Twelve spin-polarized electrons on Haldane's sphere at 2l = 22 with Coulomb repulsion

N = 12 spin-polarized electrons share the 23 orbitals of one Landau level on a sphere, a finite shell with l = 11. That is the value 2l = 2 N − 2 of the composite-fermion liquid ν = 1/2 state. With n_m the number of pairs of angular momentum 2l − m (m odd), and Haldane's pseudopotentials V_m as coefficients,
H = 0.467 n₁ + 0.2987 n₃ + 0.241 n₅ + 0.2104 n₇ + 0.1914 n₉ + 0.1785 n₁₁ + 0.1696 n₁₃ + 0.1632 n₁₅ + 0.1588 n₁₇ + 0.1559 n₁₉ + 0.1544 n₂₁.
These are the rounded values for 1/r (in units of e²/εℓ) in the n = 0 Landau level, with r the chord in magnetic lengths ℓ and radius √11. There is no neutralizing background. Bound the ground-state energy E.

Bounds are rounded outwards (lower ones down, upper ones up), and the certificate's constant down. Gaps come from the printed numbers.

The 11 numbers n_m ≥ 0 sum to 66. Spread evenly over the pair states they give 16.939, the mean energy of all 1,352,078 states. The occupations 10000111111100000011110 of the L_z orbitals give E ≤ 16.194. An unrestricted determinant (0.3 s) gives E ≤ 16.112. The best vector in 32,540 occupation states (4 s) gives E ≤ 15.871. Gaps to the best upper bound are given as shares of the 1.068 gained below that mean.

Minimizing ⟨H⟩ over mean n_m, under conditions that every state obeys, bounds E from below. The rank-k density multipole has the square G_k = 12 + 2 Σ R_k(m) n_m ≥ 0, where the 6j symbol in R_k(m) = 23(−1)^m{11 11 22−m; 11 11 k} makes it a polynomial in x = (22 − m)(23 − m)/264 − 1: R₁ = x, R₂ = (264 x² + x − 88)/175. The eleven holes form h_m = n_m − (1/23) w_m ≥ 0 pairs in a channel of w_m states, so n₁ ≥ 43/23, n₃ ≥ 39/23, n₅ ≥ 35/23 and so on.
With G₁ alone, the minimum 13.886 has n₇ = 66, where R₁ ≈ −0.091 and G₁ = 0. Dually, with rounded multipliers, every V_m ≥ 0.2182 + 0.0865 R₁, and Σ R_k n_m ≥ −6, so E ≥ 66·0.2182 − 6·0.0865 ≥ 13.882.
With G₁ and G₂ alone, the minimum 14.904 has n₃ = 242/37, n₅ ≈ 43.54 and n₂₁ = 605/38, where R₂ ≈ −0.209, −0.464, 0.977 and G₁ = G₂ = 0. Dually, again with rounded multipliers, every V_m ≥ 0.2450 + 0.1509 R₁ + 0.0605 R₂, so E ≥ 66·0.2450 − 6·0.2114 ≥ 14.901.
With G₁, …, G₃ alone, the minimum 15.351 has n₃ ≈ 26.83, n₅ ≈ 9.57, n₁₁ ≈ 1.28 and n₁₃ ≈ 28.32, where R₃ ≈ −0.455, −0.241, 0.443, 0.281 and G₁ = G₂ = G₃ = 0.
With G₁, …, G₄ alone, the minimum 15.470 has n₁ ≈ 0.884, n₃ ≈ 28.70, n₉ ≈ 10.16, n₁₁ ≈ 20.19 and n₂₁ ≈ 6.07, where R₄ ≈ −0.341, −0.220, 0.070, −0.283, 0.924 and G₁ = G₂ = G₃ = G₄ = 0.
Each row gives the bound, and the multipole that its minimum violates most, both from unrounded n_m.
conditions | E ≥ | gap | worst multipole | time
G_k, k ≤ 1 | 13.886 | 186% | G₂ = −53 | <1 ms
G_k, k ≤ 2 | 14.904 | 91% | G₃ = −45 | <1 ms
G_k, k ≤ 3 | 15.351 | 49% | G₄ = −20 | <1 ms
G_k, k ≤ 4 | 15.470 | 38% | G₁₁ = −18 | <1 ms
G_k, k ≤ 5 | 15.475 | 37% | G₁₁ = −11 | 1 ms
G_k, k ≤ 6 | 15.475 | 37% | G₁₁ = −11 | 1 ms
G_k, k ≤ 8 | 15.475 | 37% | G₁₁ = −11 | 2 ms
G_k, k ≤ 10 | 15.484 | 36% | G₁₁ = −17 | 2 ms
G_k, k ≤ 12 | 15.548 | 30% | G₁₃ = −3.6 | 4 ms
G_k, k ≤ 16 | 15.552 | 30% | all ≥ 0 | 8 ms
all G_k, holes | 15.553 | 30% | all ≥ 0 | 10 ms
Onsager's choice, subtracting the potential's own multipole expansion, gives 13.974 (gap 178%).

A rounded certificate for the full linear program subtracts
0.1038 G₁ + 0.0641 G₂ + 0.0302 G₃ + 0.0088 G₄ + 0.002 G₉ + 0.0047 G₁₀ + 0.0084 G₁₁ + 0.0063 G₁₂ + 0.001 G₁₃ + 0.0027 h₁₅
from H, leaving the constant −2.74984 and pair energies ≥ 0.27723. So E ≥ 66·0.27723 − 2.74984 ≥ 15.547. The best trial state's excess of 0.324 over that sits, by unrounded values, in G₃ (26%), G₂ (19%), G₄ (16%), G₁ (10%), G₁₁ (8%) and G₁₂ (7%), with the other 14% in smaller terms. The unrounded certificate, which isn't printed, proves the stronger 15.553.

For cubic O, O†O + OO† has no three-body part, so it constrains the n_m too. Its positivity for O = a†a†a† (T1: 29 blocks up to 4×4, 60 ms) gives 15.715 (gap 15%). Adding O = a†a†a (T2: 33 blocks up to 11×11, 0.2 s) gives 15.788 (gap 7.8%). In all, 15.788 ≤ E ≤ 15.871, with the lower bound from the run with T2, whose own certificate isn't printed.

The mean n_m for m ≤ 19 at each optimum, and the structure factor from all the unrounded n_m (uncertified):
m | x | spread evenly | linear program | + T1, T2 | best trial
1 | 0.75 | 11.22 | 2.28 | 4.85 | 5.46
3 | 0.44 | 10.17 | 22.82 | 16.50 | 15.55
5 | 0.16 | 9.13 | 6.50 | 9.21 | 8.98
7 | −0.09 | 8.09 | 1.74 | 5.88 | 6.62
9 | −0.31 | 7.04 | 9.31 | 6.96 | 7.47
11 | −0.50 | 6.00 | 8.39 | 7.31 | 7.24
13 | −0.66 | 4.96 | 8.78 | 5.96 | 5.42
15 | −0.79 | 3.91 | 0.65 | 4.15 | 3.67
17 | −0.89 | 2.87 | 1.95 | 2.70 | 2.65
19 | −0.95 | 1.83 | 1.21 | 1.71 | 1.96
G_k/12 for k = 1, …, 12, linear program: 0, 0, 0, 0, 1.13, 2.92, 0.96, 0.73, 0, 0, 0, 0.
+ T1, T2: 0.00, 0.07, 0.19, 0.34, 1.28, 1.52, 0.95, 0.61, 0.40, 0.27, 0.21, 0.25.
Best trial: 0.03, 0.08, 0.23, 0.50, 1.04, 1.46, 0.91, 0.61, 0.41, 0.29, 0.26, 0.30.

Adding ⟨H⟩ ≤ 15.871 and extremizing each quantity proves that every ground state has 4.83 ≤ ⟨n₁⟩ ≤ 6.10, 12.99 ≤ ⟨n₃⟩ ≤ 17.22, 7.08 ≤ ⟨G₆⟩ ≤ 26.11 and G₁ ≤ 0.891. As L(L + 1) = 132 G₁, its angular momentum is L ≤ 10, out of a possible 66.